Density-matrix bounds for PS₂⁺ as its P–S bonds stretch, (12e, 10o)

The model geometry is linear, with these bond lengths in Å: each P–S 1.85. From there P–S1 and P–S2 are set to r = 1.6, 1.85, 2.2, 2.7, 3.1, 3.7 and 4.6 Å, the pieces moving rigidly. At each point H is the Coulomb Hamiltonian of 12 electrons in the 10 natural orbitals of a ¹Ag CASSCF/cc-pVDZ solution, with 17 inner orbitals (6 ag, 1 b₂g, 1 b₃g, 5 b₁u, 2 b₂u, 2 b₃u) kept full. The orbitals are instead those of ¹Au at 2.7, 3.1, 3.7 and 4.6 Å. This finite model is defined by its integrals in double precision, and its lower bounds say nothing about the continuum.

Orbitals at 1.85 Å (D2h labels; main atomic weights):
1 (ag): σ(P–S); P 3s 46%, S 3p 39%
2 (b₂u), 3 (b₃u): π(P–S); S 3p 51%, P 3p 48%
4 (b₁u): σ(P–S); S 3p 63%, P 3p 31%
5 (b₂g), 6 (b₃g): nonbonding π; S 3p 97%
7 (b₂u), 8 (b₃u): π*(P–S); P 3p 51%, S 3p 48%
9 (ag): σ*(P–S); S 3p 55%, P 3s 35%
10 (b₁u): σ*(P–S); P 3p 38%, S 3p 32%, non-valence 16%

E(r) is H's lowest singlet eigenvalue, in millihartree (mEh) from −1135.482 hartree. The correlation energy will mean its depth below Φ, the closed-shell determinant of these orbitals with most weight in that state (or the lowest, where none has any). How do the lower bounds hold up along this path, and do MP2 or coupled cluster fall below them?

Energy bounds are rounded outwards (lower ones down, upper ones up), and MP2, CCSD and CCSD(T) energies towards E. The bounds' gaps, and the percentages that follow, come from the printed numbers.

⟨H⟩ is linear in the one- and two-electron density matrices (the moments), so its minimum under conditions that every state obeys is a lower bound, here certified in interval arithmetic. The minimizing moments are called the optimum. With annihilators a, occupations n = a†a and their total N, ⟨B†B⟩ ≥ 0 for any linear combination B of monomials aa (D), a†a† (Q) or a†a (G). For aaa (T1) or a†aa (T2), the three-electron terms cancel in ⟨B†B + BB†⟩ ≥ 0. The moments are spin-invariant, and obey the sum rules ⟨X(N − 12)⟩ = ⟨XS_z⟩ = 0 for X = 1 or a†a.

Full CI gives the trial state Ψ, which is numerically exact, so the gaps below are the lower bounds' own slack.
r | state | natural occupations | weight of Φ | correlation energy | E ≤
1.6 Å | ¹Ag | 1.98 1.98 1.98 1.98 1.97 1.97 0.05 0.05 0.03 0.01 | 0.94 | 87.4 | 42.778
1.85 Å | ¹Ag | 1.97 1.96 1.96 1.96 1.95 1.95 0.09 0.09 0.06 0.02 | 0.88 | 128 | −127.551
2.2 Å | ¹Ag | 1.96 1.92 1.92 1.90 1.89 1.89 0.19 0.19 0.12 0.03 | 0.77 | 192 | −58.51
2.7 Å | ¹Au | 1.99 1.96 1.94 1.30 1.30 1.04 1.04 0.66 0.66 0.11 | < 0.01 | 298 | 35.60
3.1 Å | ¹Au | 1.99 1.95 1.94 1.18 1.18 1.01 1.01 0.81 0.81 0.12 | < 0.01 | 277 | 60.70
3.7 Å | ¹Au | 1.99 1.96 1.92 1.07 1.07 1.00 1.00 0.93 0.93 0.13 | < 0.01 | 268 | 99.1
4.6 Å | ¹Au | 2.00 2.00 1.97 1.01 1.01 1.00 1.00 0.99 0.99 0.04 | < 0.01 | 255 | 129.3
At 2.7 Å, 3.1 Å, 3.7 Å and 4.6 Å, Φ is a poor reference. It may lie well above the Hartree–Fock determinant, which would make the relative gaps there look smaller.

Lower bounds, with each gap as a share of the correlation energy:
r | DQ | DQG | DQG+T1 | DQG+T1+T2
1.6 Å | −435 (547%) | 29.04 (16%) | 33.71 (10%) | 42.314 (0.53%)
1.85 Å | −1034 (708%) | −149.4 (17%) | −143.13 (12%) | −128.835 (1.0%)
2.2 Å | −1493 (747%) | −97.4 (20%) | −88.7 (16%) | −63.38 (2.5%)
2.7 Å | −1795 (614%) | −16.7 (18%) | −4.4 (13%) | 22.39 (4.4%)
3.1 Å | −1831 (683%) | 15.8 (16%) | 24.1 (13%) | 44.00 (6.0%)
3.7 Å | −1842 (724%) | 46.1 (20%) | 50.9 (18%) | 59.3 (15%)
4.6 Å | −1882 (789%) | 86.8 (17%) | 90.7 (15%) | 94.1 (14%)
mean seconds | 0.2 | 0.4 | 1 | 6.2

Next is the DQG optimum, uncertified. An eigenvalue is the least value of a condition's mean square over B with coefficients of norm 1 (– if above −10⁻⁵). At 2.2 Å, 2.7 Å, 3.1 Å, 3.7 Å and 4.6 Å another singlet is so close that the optimum may resemble a mixture of states.
r | DQG gap | largest difference from Ψ's occupations | T1 eigenvalue | T2 eigenvalue | gap closed by T1
1.6 Å | 13.738 | 0.0095 | −0.0045 | −0.0080 | 34%
1.85 Å | 21.849 | 0.022 | −0.0088 | −0.016 | 29%
2.2 Å | 38.89 | 0.10 | −0.021 | −0.036 | 22%
2.7 Å | 52.3 | 0.24 | −0.059 | −0.11 | 24%
3.1 Å | 44.9 | 0.23 | −0.081 | −0.15 | 18%
3.7 Å | 53.0 | 0.40 | −0.11 | −0.22 | 9.1%
4.6 Å | 42.5 | 0.53 | −0.12 | −0.20 | 9.2%

At 1.85 Å, Ψ has the leading weights |2222220000⟩ 0.883, |2222111100⟩ 0.018, |2221211010⟩ 0.0097 (digits are occupations of that point's natural orbitals, in order). The DQG optimum violates T1, for example on orbitals 4 [σ(P–S)] and 9, 10 [σ*(P–S)]. Take B₁ = a₁₀↑a₉↓a₉↑ and B₂ = a₁₀↑a₄↓a₄↑ (braces are anticommutators).
rounded mean of | Ψ | DQG
{B₁†, B₁} = n₉↑n₉↓n₁₀↑ + (1−n₉↑)(1−n₉↓)(1−n₁₀↑) = 1 − n₉↑ − n₉↓ − n₁₀↑ + n₉↑n₉↓ + n₉↑n₁₀↑ + n₉↓n₁₀↑ | 0.947 | 0.946
{B₂†, B₂} = n₄↑n₄↓n₁₀↑ + (1−n₄↑)(1−n₄↓)(1−n₁₀↑) | 0.006 | 0.002
{B₁†, B₂} = [n₁₀↑ + (1−n₁₀↑)]a†₉↑a†₉↓a₄↓a₄↑ = a†₉↑a†₉↓a₄↓a₄↑ | −0.061 | −0.087
In the last column the cross term's size exceeds the Cauchy–Schwarz limit √(0.946×0.002) = 0.043. For B = B₁ + 8B₂, ⟨B†B + BB†⟩ = 0.946 + 64×0.002 − 16×0.087 = −0.318, against 0.355 in Ψ. Alone, this 2×2 block gives E ≥ −148.8, closing 2.7% of the gap.

That optimum also violates T2, for example on orbitals 4 [σ(P–S)] and 9, 10 [σ*(P–S)]. Take B₁ = a†₄↓a₁₀↑a₉↑ and B₂ = a†₉↓a₁₀↑a₄↑.
rounded mean of | Ψ | DQG
{B₁†, B₁} = (1−n₄↓)n₉↑n₁₀↑ + n₄↓(1−n₉↑)(1−n₁₀↑) = n₄↓ − n₄↓n₉↑ − n₄↓n₁₀↑ + n₉↑n₁₀↑ | 0.950 | 0.950
{B₂†, B₂} = n₄↑(1−n₉↓)n₁₀↑ + (1−n₄↑)n₉↓(1−n₁₀↑) | 0.006 | 0.004
{B₁†, B₂} = −[n₁₀↑ + (1−n₁₀↑)]a†₉↑a†₉↓a₄↓a₄↑ = −a†₉↑a†₉↓a₄↓a₄↑ | 0.061 | 0.087
In the last column the cross term's size exceeds the Cauchy–Schwarz limit √(0.950×0.004) = 0.062. For B = B₁ − 8B₂, ⟨B†B + BB†⟩ = 0.950 + 64×0.004 − 16×0.087 = −0.186, against 0.358 in Ψ. Alone, this 2×2 block gives E ≥ −149.2, closing 0.9% of the gap.

At 3.7 Å, where the DQG gap is largest in mEh, Ψ has the leading weights |2222210100⟩ 0.052, |2222201010⟩ 0.052, |2222121000⟩ 0.050. The DQG optimum violates T1, for example on orbitals 4, 5 [π(P–S)], 6, 7 [nonbonding π] and 9 [π*(P–S)]. Take B₁ = a₉↑a₇↓a₄↑ and B₂ = a₉↑a₆↑a₅↓.
rounded mean of | Ψ | DQG
{B₁†, B₁} = n₄↑n₇↓n₉↑ + (1−n₄↑)(1−n₇↓)(1−n₉↑) = 1 − n₄↑ − n₇↓ − n₉↑ + n₄↑n₇↓ + n₄↑n₉↑ + n₇↓n₉↑ | 0.226 | 0.132
{B₂†, B₂} = n₅↓n₆↑n₉↑ + (1−n₅↓)(1−n₆↑)(1−n₉↑) | 0.021 | −0.003
{B₁†, B₂} = [n₉↑ + (1−n₉↑)]a†₄↑a†₇↓a₆↑a₅↓ = a†₄↑a†₇↓a₆↑a₅↓ | 0.000 | 0.071
The last column's −0.003 for B₂ is already impossible, and the cross term makes it worse. For B = B₁ − 2B₂, ⟨B†B + BB†⟩ = 0.132 − 4×0.003 − 4×0.071 = −0.164, against 0.310 in Ψ. Alone, this 2×2 block gains next to nothing.

That optimum also violates T2, for example on orbitals 5 [π(P–S)], 6 [nonbonding π] and 8, 9 [π*(P–S)]. Take B₁ = a†₈↓a₆↓a₆↑, B₂ = a†₈↓a₅↓a₅↑ and B₃ = a†₈↓a₉↓a₉↑.
rounded mean of | Ψ | DQG
{B₁†, B₁} = n₆↑n₆↓(1−n₈↓) + (1−n₆↑)(1−n₆↓)n₈↓ = n₈↓ + n₆↑n₆↓ − n₆↑n₈↓ − n₆↓n₈↓ | 0.244 | 0.578
{B₂†, B₂} = n₅↑n₅↓(1−n₈↓) + (1−n₅↑)(1−n₅↓)n₈↓ | 0.315 | 0.426
{B₃†, B₃} = (1−n₈↓)n₉↑n₉↓ + n₈↓(1−n₉↑)(1−n₉↓) | 0.305 | 0.088
{B₁†, B₂} = [(1−n₈↓) + n₈↓]a†₆↑a†₆↓a₅↓a₅↑ = a†₆↑a†₆↓a₅↓a₅↑ | −0.124 | −0.090
{B₁†, B₃} = [(1−n₈↓) + n₈↓]a†₆↑a†₆↓a₉↓a₉↑ = a†₆↑a†₆↓a₉↓a₉↑ | −0.119 | −0.175
{B₂†, B₃} = [(1−n₈↓) + n₈↓]a†₅↑a†₅↓a₉↓a₉↑ = a†₅↑a†₅↓a₉↓a₉↑ | −0.185 | −0.211
For B = B₁ + B₂ + 2B₃, the last column gives ⟨B†B + BB†⟩ = 0.578 + 0.426 + 4×0.088 − 2×0.090 − 4×0.175 − 4×0.211 = −0.368, against 0.315 in Ψ. Alone, this 3×3 block gains next to nothing.

At 4.6 Å, Ψ has the leading weights |2222210100⟩ 0.048, |2222201010⟩ 0.048, |2220212100⟩ 0.047. The DQG optimum violates T1, for example on orbitals 4, 5 [π(P–S)], 6, 7 [nonbonding π] and 8 [π*(P–S)]. Take B₁ = a₈↑a₇↑a₆↑ and B₂ = a₈↑a₅↑a₄↑.
rounded mean of | Ψ | DQG
{B₁†, B₁} = n₆↑n₇↑n₈↑ + (1−n₆↑)(1−n₇↑)(1−n₈↑) = 1 − n₆↑ − n₇↑ − n₈↑ + n₆↑n₇↑ + n₆↑n₈↑ + n₇↑n₈↑ | 0.125 | 0.048
{B₂†, B₂} = n₄↑n₅↑n₈↑ + (1−n₄↑)(1−n₅↑)(1−n₈↑) | 0.125 | 0.030
{B₁†, B₂} = [n₈↑ + (1−n₈↑)]a†₆↑a†₇↑a₅↑a₄↑ = a†₆↑a†₇↑a₅↑a₄↑ | −0.042 | −0.122
In the last column the cross term's size exceeds the Cauchy–Schwarz limit √(0.048×0.030) = 0.038. For B = B₁ + B₂, ⟨B†B + BB†⟩ = 0.048 + 0.030 − 2×0.122 = −0.166, against 0.166 in Ψ. Alone, this 2×2 block gains next to nothing.

MP2, CCSD (iterated from the CISD amplitudes) and CCSD(T) are floating-point values for the same H, on the restricted Hartree–Fock solution that Φ relaxes to. A – means that the method was not run, the reference being too poor, or did not converge.
r | HOMO–LUMO gap (hartree) | MP2 | CCSD | CCSD(T)
1.6 Å | 0.57 | 53.9 | 46.2 | 43.12
1.85 Å | 0.44 | −114.7 | −118.7 | −126.83
2.2 Å | 0.33 | −35.4 | −36.2 | −55.3
2.7 Å | – | – | – | –
3.1 Å | – | – | – | –
3.7 Å | – | – | – | –
4.6 Å | – | – | – | –
All the values shown lie above the upper bounds, and so above E.

One point's lower bound and another's upper bound enclose E(4.6 Å) − E(1.85 Å), which the trial energies put at 256.851.
conditions | at least | at most | width over that
DQG | 86.8 − (−127.551) = 214.351 | 129.3 − (−149.4) = 278.7 | 25%
DQG+T1 | 90.7 − (−127.551) = 218.251 | 129.3 − (−143.13) = 272.43 | 21%
DQG+T1+T2 | 94.1 − (−127.551) = 221.651 | 129.3 − (−128.835) = 258.135 | 14%
DQG proves that 1.85 Å is the lowest of these points in this orbital space, whereas DQ cannot rule out 1.6 Å, 2.2 Å, 2.7 Å, 3.1 Å, 3.7 Å or 4.6 Å.